The Neumann gap of an undecomino

· A · B C
D E F G ·
H · I J K

With ∂ψ/∂n = 0 on the boundary of these 11 unit squares, the continuum −∇² has λ₁ = 0. Bound λ₂. Where is its eigenfunction steepest?

Bounds are rounded outwards (lower ones down, upper ones up). Widths come from the printed bounds.

Let m be the mean of ψ on a square. Over adjacent pairs, Σ(m − m′)² ≤ ∫|∇ψ|², and the variance within the squares is at most ∫|∇ψ|²/π². Adding the variances between and within them gives 1/λ₂ ≤ 1/a + 1/π², where a is the gap of the squares' graph Laplacian.

Dropping GJ leaves a tree. Join every pair of squares by its path. By Cauchy–Schwarz, 11/a is at most the largest total length of the paths through one link.

link | smaller side | sizes | each side's summed distances to it | total length
EF | ADEH | 4, 7 | 4, 12 | 4×7 + 7×4 + 4×12 = 104
FG | BCG | 3, 8 | 3, 14 | 3×8 + 8×3 + 3×14 = 90
FI | IJK | 3, 8 | 3, 14 | 3×8 + 8×3 + 3×14 = 90
BG | BC | 2, 9 | 1, 22 | 2×9 + 9×1 + 2×22 = 71
IJ | JK | 2, 9 | 1, 22 | 2×9 + 9×1 + 2×22 = 71
DE | DH | 2, 9 | 1, 20 | 2×9 + 9×1 + 2×20 = 67
BC | C | 1, 10 | 0, 31 | 10 + 31 = 41
JK | K | 1, 10 | 0, 31 | 10 + 31 = 41
DH | H | 1, 10 | 0, 29 | 10 + 29 = 39
AE | A | 1, 10 | 0, 22 | 10 + 22 = 32

So a ≥ 11/104 and λ₂ ≥ 0.104. The full Laplacian has the diagonal (1, 2, 1, 2, 3, 3, 3, 1, 2, 3, 1). With 0.182 taken off it, the pivots are 0.818, 1.82, 0.268, 1.82, 1.05, 1.86, 0.602, −0.303, 1.75, 1.24, 0.0095. Only H's is negative, so a > 0.182 and λ₂ ≥ 0.178. From above, try a bilinear ψ with these corner values:

  ·  13  14 −15 −16 −17
 21  15   8  −9 −14 −17
 22  19   2  −6 −11 −12
 23  24  −5  −7 −11 −12

Summed from A to K, ∫|∇ψ|² = (142 + 166 + 34 + 168 + 970 + 1032 + 204 + 76 + 282 + 124 + 6)/6 = 534, ∫ψ² = (5680 + 6640 + 9232 + 13422 + 4816 + 552 + 3702 + 17458 + 708 + 2818 + 4764)/36 = 5816/3 and ∫ψ = −1/4. Without its mean, ψ gives λ₂ ≤ 0.276. On triangles of diameter h, Crouzeix–Raviart elements with Liu's correction, and conforming linear ones, give these lower and upper bounds:

h | edges | lower | upper | width/upper | time
1 | 77 | 0.204 | 0.285 | 28% | 9 ms
1/2 | 286 | 0.225 | 0.258 | 13% | 20 ms
1/4 | 1100 | 0.234 | 0.248 | 5.6% | 30 ms
1/8 | 4312 | 0.2380 | 0.2431 | 2.1% | 0.1 s (also bounding λ₃ to λ₆)

As the last mesh also gives λ₃ ≥ 0.549, the level is simple. An accurate trial state spends these percentages of its kinetic energy in each square, uncertified:

 ·  3  ·  5  1
 7 30 32  8  ·
 3  ·  7  3  1

E, F and G take 70% of it, on 27% of the area.